Is the CCSD density matrix that of any state? 1,2-dioxetanone (C₂H₂O₃) with C1–O1 at 1.7 Å, (8e, 8o)

The model geometry is Cs, with these bond lengths in Å: C1–O1 1.18; C1–C2 1.51; C1–O3 1.37; C2–O2 1.44; O2–O3 1.42; C2–H1, C2–H2 1.09. Angles: O2–C2–C1 86°, O1–C1–C2 140°, H1–C2–C1 116°. Dihedrals: H1–C2–C1–O3 113°, O2–C2–C1–O3 0°, O1–C1–C2–O2 180°. From there C1–O1 is set to 1.7 Å, the pieces moving rigidly. H is the Coulomb Hamiltonian of 8 electrons in the 8 natural orbitals of a ¹A′ CASSCF/6-31G solution, with 15 inner orbitals (12 a′, 3 a″) kept full. This finite model is defined by its integrals in double precision, and its lower bounds say nothing about the continuum.

Orbitals (Cs labels; main atomic weights):
1 (a′): σ(C1–O3); O3 2p 64%, C1 2p 24%
2 (a′): σ(O2–O3); O3 2p 46%, O2 2p 43%
3 (a′): σ(C1–O1); O1 2p 51%, C1 2p 28%
4 (a″): π(C1–O1); O1 2p 69%, C1 2p 29%
5 (a″): π*(C1–O1, C1–O3); C1 2p 59%, O1 2p 30%
6 (a′): σ*(C1–O1); O1 2p 45%, C1 2p 24%
7 (a′): σ*(O2–O3); O2 2p 44%, O3 2p 42%
8 (a′): σ*(C1–O3); C1 2p 46%, O3 2p 25%

The determinant Φ with occupations |22220000⟩ lies at −300.9910 hartree. E is H's lowest singlet eigenvalue, in millihartree (mEh) from there, and −E will be called the correlation energy. Which positivity conditions do the CCSD moments break, and does that take the CCSD energy below E?

Energy bounds are rounded outwards (lower ones down, upper ones up), and the Hartree–Fock, MP2, CCSD and CCSD(T) energies towards E. The bounds' gaps, and the percentages that follow, come from the printed numbers.

⟨H⟩ is linear in the one- and two-electron density matrices (the moments), so its minimum under conditions that every state obeys is a lower bound, here certified in interval arithmetic. The minimizing moments are called the optimum. With annihilators a, occupations n = a†a and their total N, ⟨B†B⟩ ≥ 0 for any linear combination B of monomials aa (D), a†a† (Q) or a†a (G). For aaa (T1) or a†aa (T2), the three-electron terms cancel in ⟨B†B + BB†⟩ ≥ 0. The moments are spin-invariant, and obey the sum rules ⟨X(N − 8)⟩ = ⟨XS_z⟩ = 0 for X = 1 or a†a.

Full CI (924 ¹A′ functions) gives a state Ψ with the leading weights |22220000⟩ 0.818, |22202000⟩ 0.060, |22111100⟩ 0.037, |20220020⟩ 0.021, |22020200⟩ 0.019, |02220002⟩ 0.0068. Ψ proves E ≤ −227.54 and is numerically exact, so a lower bound's gap to that is its own slack. MP2, CCSD (iterated from the CISD amplitudes) and CCSD(T) are floating-point values for the same H, on the restricted Hartree–Fock solution that Φ relaxes to. Its HOMO–LUMO gap is 0.53 hartree. In mEh from Φ, it lies at −23.76, MP2 at −151.02, CCSD at −217.86 and CCSD(T) at −226.77.

The CCSD moments are symmetrized matrix elements between its left (Λ) and right states. They obey the sum rules and give its energy, but since the two states differ, squares need not be positive. Like the optima, they are uncertified. In this selection, n with no arrow counts both spins, and S is an orbital's spin.
rounded mean of | Ψ | CCSD | DQG+T1+T2 | DQG
n₁ | 1.974 | 1.975 | 1.973 | 1.966
n₂ | 1.932 | 1.934 | 1.932 | 1.928
n₃ | 1.890 | 1.902 | 1.883 | 1.876
n₄ | 1.808 | 1.868 | 1.808 | 1.788
n₅ | 0.192 | 0.131 | 0.192 | 0.208
n₆ | 0.110 | 0.098 | 0.117 | 0.127
n₇ | 0.069 | 0.068 | 0.070 | 0.074
n₈ | 0.026 | 0.025 | 0.026 | 0.032
a†₅↑a†₅↓a₄↓a₄↑ | −0.245 | −0.195 | −0.242 | −0.251
a†₇↑a†₇↓a₂↓a₂↑ | −0.154 | −0.154 | −0.154 | −0.156
a†₆↑a†₆↓a₃↓a₃↑ | −0.152 | −0.138 | −0.157 | −0.167
S₅·S₆ | −0.022 | −0.026 | −0.024 | −0.026
S₃·S₄ | −0.022 | −0.025 | −0.023 | −0.028

An eigenvalue is the least value of a condition's mean square over B with coefficients of norm 1. For the CCSD moments:
condition | eigenvalue | its operator B
D | −0.0018 | 0.95 a₅↓a₅↑ − 0.25 a₆↓a₆↑ + 0.19 a₄↓a₄↑ + …
Q | −0.0017 | 0.94 a†₄↑a†₄↓ − 0.25 a†₃↑a†₃↓ + 0.19 a†₅↑a†₅↓ + …
G | −0.0044 | 0.50 a†₃↑a₆↑ + 0.50 a†₃↓a₆↓ + 0.47 a†₄↑a₅↑ + 0.47 a†₄↓a₅↓ + 0.10 a†₂↑a₆↑ + …
T1 | −0.0018 | 0.57 a₅↓a₄↑a₃↑ + 0.47 a₆↑a₄↓a₄↑ − 0.36 a₅↑a₄↓a₃↑ − 0.32 a₅↓a₅↑a₃↑ − 0.25 a₆↑a₅↓a₄↑ + …
T2 | −0.0073 | 0.45 n₅↑a₄↑ − 0.36 a†₃↓a₆↓a₄↑ − 0.34 a†₃↑a₆↑a₄↑ − 0.33 a†₄↓a₅↓a₄↑ + 0.26 n₅↓a₄↑ + …

CCSD violates D, for example on orbitals 4 [π(C1–O1)], 5 [π*(C1–O1, C1–O3)] and 6 [σ*(C1–O1)]. Take B₁ = a₄↓a₄↑, B₂ = a₅↓a₅↑ and B₃ = a₆↓a₆↑.
rounded mean of | Ψ | CCSD
B₁†B₁ = n₄↑n₄↓ | 0.8826 | 0.9097
B₂†B₂ = n₅↑n₅↓ | 0.0745 | 0.0412
B₃†B₃ = n₆↑n₆↓ | 0.0308 | 0.0236
B₁†B₂ = a†₄↑a†₄↓a₅↓a₅↑ | −0.2452 | −0.1948
B₁†B₃ = a†₄↑a†₄↓a₆↓a₆↑ | −0.0366 | −0.0445
B₂†B₃ = a†₅↑a†₅↓a₆↓a₆↑ | 0.0139 | 0.0150
For B = B₁ + 5B₂ − B₃, the last column gives ⟨B†B⟩ = 0.9097 + 25×0.0412 + 0.0236 − 10×0.1948 + 2×0.0445 − 10×0.0150 = −0.0457, against 0.2581 in Ψ.

CCSD violates Q, for example on orbitals 3 [σ(C1–O1)], 4 [π(C1–O1)] and 5 [π*(C1–O1, C1–O3)]. Take B₁ = a†₅↑a†₅↓, B₂ = a†₄↑a†₄↓ and B₃ = a†₃↑a†₃↓.
rounded mean of | Ψ | CCSD
B₁†B₁ = (1−n₅↑)(1−n₅↓) = 1 − n₅↑ − n₅↓ + n₅↑n₅↓ | 0.8829 | 0.9103
B₂†B₂ = (1−n₄↑)(1−n₄↓) = 1 − n₄↑ − n₄↓ + n₄↑n₄↓ | 0.0748 | 0.0419
B₃†B₃ = (1−n₃↑)(1−n₃↓) = 1 − n₃↑ − n₃↓ + n₃↑n₃↓ | 0.0293 | 0.0219
B₁†B₂ = a₅↓a₅↑a†₄↑a†₄↓ = a†₄↑a†₄↓a₅↓a₅↑ | −0.2452 | −0.1948
B₁†B₃ = a₅↓a₅↑a†₃↑a†₃↓ = a†₃↑a†₃↓a₅↓a₅↑ | −0.0293 | −0.0338
B₂†B₃ = a₄↓a₄↑a†₃↑a†₃↓ = a†₃↑a†₃↓a₄↓a₄↑ | 0.0124 | 0.0137
For B = B₁ + 5B₂ − B₃, the last column gives ⟨B†B⟩ = 0.9103 + 25×0.0419 + 0.0219 − 10×0.1948 + 2×0.0338 − 10×0.0137 = −0.0377, against 0.2648 in Ψ.

CCSD violates G, for example on orbitals 3 [σ(C1–O1)], 4 [π(C1–O1)], 5 [π*(C1–O1, C1–O3)] and 6 [σ*(C1–O1)]. Take B₁ = a†₅↑a₄↓, B₂ = a†₄↑a₅↓ and B₃ = a†₃↑a₆↓.
rounded mean of | Ψ | CCSD
B₁†B₁ = n₄↓(1−n₅↑) = n₄↓ − n₄↓n₅↑ | 0.8859 | 0.9128
B₂†B₂ = (1−n₄↑)n₅↓ = n₅↓ − n₄↑n₅↓ | 0.0778 | 0.0443
B₃†B₃ = (1−n₃↑)n₆↓ = n₆↓ − n₃↑n₆↓ | 0.0328 | 0.0252
B₁†B₂ = a†₄↓a₅↑a†₄↑a₅↓ = −a†₄↑a†₄↓a₅↓a₅↑ | 0.2452 | 0.1948
B₁†B₃ = a†₄↓a₅↑a†₃↑a₆↓ = −a†₃↑a†₄↓a₆↓a₅↑ | −0.0631 | −0.0634
B₂†B₃ = a†₅↓a₄↑a†₃↑a₆↓ = −a†₃↑a†₅↓a₆↓a₄↑ | −0.0251 | −0.0226
For B = B₁ − 5B₂ − 2B₃, the last column gives ⟨B†B⟩ = 0.9128 + 25×0.0443 + 4×0.0252 − 10×0.1948 + 4×0.0634 − 20×0.0226 = −0.0253, against 0.2605 in Ψ.

CCSD violates T1, for example on orbitals 2 [σ(O2–O3)], 3 [σ(C1–O1)], 4 [π(C1–O1)], 5 [π*(C1–O1, C1–O3)] and 6 [σ*(C1–O1)]. Take B₁ = a₆↑a₅↓a₅↑, B₂ = a₅↓a₅↑a₂↑, B₃ = a₅↓a₅↑a₃↑ and B₄ = a₆↑a₅↑a₄↓ (braces are anticommutators).
rounded mean of | Ψ | CCSD
{B₁†, B₁} = n₅↑n₅↓n₆↑ + (1−n₅↑)(1−n₅↓)(1−n₆↑) = 1 − n₅↑ − n₅↓ − n₆↑ + n₅↑n₅↓ + n₅↑n₆↑ + n₅↓n₆↑ | 0.86619 | 0.88455
{B₂†, B₂} = n₂↑n₅↑n₅↓ + (1−n₂↑)(1−n₅↑)(1−n₅↓) | 0.10062 | 0.07387
{B₃†, B₃} = n₃↑n₅↑n₅↓ + (1−n₃↑)(1−n₅↑)(1−n₅↓) | 0.09002 | 0.06494
{B₄†, B₄} = n₄↓n₅↑n₆↑ + (1−n₄↓)(1−n₅↑)(1−n₆↑) | 0.00624 | 0.00708
{B₁†, B₂} = [n₅↑n₅↓ − (1−n₅↑)(1−n₅↓)]a†₆↑a₂↑ = −(1 − n₅↑ − n₅↓)a†₆↑a₂↑ | −0.00175 | 0.00105
{B₁†, B₃} = [n₅↑n₅↓ − (1−n₅↑)(1−n₅↓)]a†₆↑a₃↑ = −(1 − n₅↑ − n₅↓)a†₆↑a₃↑ | −0.01191 | 0.00119
{B₁†, B₄} = −[n₅↑n₆↑ − (1−n₅↑)(1−n₆↑)]a†₅↓a₄↓ = (1 − n₅↑ − n₆↑)a†₅↓a₄↓ | −0.01210 | −0.01757
{B₂†, B₃} = [n₅↑n₅↓ − (1−n₅↑)(1−n₅↓)]a†₂↑a₃↑ = −(1 − n₅↑ − n₅↓)a†₂↑a₃↑ | −0.00561 | −0.00615
{B₂†, B₄} = [n₅↑ + (1−n₅↑)]a†₂↑a†₅↓a₆↑a₄↓ = a†₂↑a†₅↓a₆↑a₄↓ | 0.00321 | 0.00364
{B₃†, B₄} = [n₅↑ + (1−n₅↑)]a†₃↑a†₅↓a₆↑a₄↓ = a†₃↑a†₅↓a₆↑a₄↓ | 0.02012 | 0.02102
For B = B₁ − 2B₂ − 10B₃ + 29B₄, the last column gives ⟨B†B + BB†⟩ = 0.88455 + 4×0.07387 + 100×0.06494 + 841×0.00708 − 4×0.00105 − 20×0.00119 − 58×0.01757 − 40×0.00615 − 116×0.00364 − 580×0.02102 = −0.27859, against 2.79555 in Ψ.

CCSD violates T2, for example on orbitals 2 [σ(O2–O3)], 3 [σ(C1–O1)], 4 [π(C1–O1)], 5 [π*(C1–O1, C1–O3)] and 6 [σ*(C1–O1)]. Take B₁ = a†₅↓a₄↑a₃↑, B₂ = a†₅↓a₆↑a₄↑, B₃ = a†₄↓a₄↑a₂↑ and B₄ = a†₄↓a₄↑a₃↑.
rounded mean of | Ψ | CCSD
{B₁†, B₁} = n₃↑n₄↑(1−n₅↓) + (1−n₃↑)(1−n₄↑)n₅↓ = n₅↓ + n₃↑n₄↑ − n₃↑n₅↓ − n₄↑n₅↓ | 0.86548 | 0.88350
{B₂†, B₂} = n₄↑(1−n₅↓)n₆↑ + (1−n₄↑)n₅↓(1−n₆↑) | 0.08890 | 0.06346
{B₃†, B₃} = n₂↑n₄↑(1−n₄↓) + (1−n₂↑)(1−n₄↑)n₄↓ | 0.02067 | 0.02353
{B₄†, B₄} = n₃↑n₄↑(1−n₄↓) + (1−n₃↑)(1−n₄↑)n₄↓ | 0.00695 | 0.00779
{B₁†, B₂} = −[n₄↑(1−n₅↓) − (1−n₄↑)n₅↓]a†₃↑a₆↑ = −(n₄↑ − n₅↓)a†₃↑a₆↑ | −0.01194 | 0.00116
{B₁†, B₃} = −[n₄↑ + (1−n₄↑)]a†₃↑a†₄↓a₅↓a₂↑ = −a†₃↑a†₄↓a₅↓a₂↑ | −0.00047 | −0.00111
{B₁†, B₄} = −[n₃↑n₄↑ − (1−n₃↑)(1−n₄↑)]a†₄↓a₅↓ = (1 − n₃↑ − n₄↑)a†₄↓a₅↓ | 0.01245 | 0.01779
{B₂†, B₃} = −[n₄↑ + (1−n₄↑)]a†₄↓a†₆↑a₅↓a₂↑ = −a†₄↓a†₆↑a₅↓a₂↑ | −0.00321 | −0.00364
{B₂†, B₄} = −[n₄↑ + (1−n₄↑)]a†₄↓a†₆↑a₅↓a₃↑ = −a†₄↓a†₆↑a₅↓a₃↑ | −0.02012 | −0.02102
{B₃†, B₄} = [n₄↑(1−n₄↓) − (1−n₄↑)n₄↓]a†₂↑a₃↑ = (n₄↑ − n₄↓)a†₂↑a₃↑ | −0.00307 | −0.00344
For B = B₁ − 10B₂ − 6B₃ − 29B₄, the last column gives ⟨B†B + BB†⟩ = 0.88350 + 100×0.06346 + 36×0.02353 + 841×0.00779 − 20×0.00116 + 12×0.00111 − 58×0.01779 − 120×0.00364 − 580×0.02102 − 348×0.00344 = −0.23925, against 2.74373 in Ψ.

The lower bounds L are:
conditions | L | gap over −E | seconds
DQ | −1616.71 | 611% | 0.5
DQG | −246.42 | 8.3% | 0.8
DQG+T1 | −235.23 | 3.4% | 1.6
DQG+T1+T2 | −229.76 | 0.98% | 9.5
Each comes with an identity ⟨H⟩ − L = a sum of squares, which holds for any moments that obey the sum rules. Split by condition, the certificates found give, in mEh:
certificate | moments | D | Q | G | T1 | T2 | rounding | ⟨H⟩ − L
DQ | Ψ | 672.75 | 716.40 | – | – | – | 0.02 | 1389.17
DQ | CCSD | 672.82 | 726.02 | – | – | – | 0.01 | 1398.85
DQG | Ψ | 1.50 | 1.50 | 15.87 | – | – | 0.01 | 18.88
DQG | CCSD | 1.46 | 2.18 | 24.92 | – | – | 0.00 | 28.56
DQG+T1 | Ψ | 0.80 | 0.65 | 4.14 | 2.10 | – | 0.00 | 7.69
DQG+T1 | CCSD | 0.93 | 0.79 | 13.42 | 2.23 | – | 0.00 | 17.37
DQG+T1+T2 | Ψ | 0.00 | 0.01 | 1.21 | 0.06 | 0.94 | 0.00 | 2.22
DQG+T1+T2 | CCSD | 0.02 | 0.02 | 5.48 | 0.20 | 6.18 | 0.00 | 11.90

CCSD is at least 9.68 mEh above E (about 4.3% of −E), although no state has its moments. CCSD(T) is at least 0.77 mEh above E (about 0.34% of −E). MP2 is at least 76.52 mEh above E (about 34% of −E).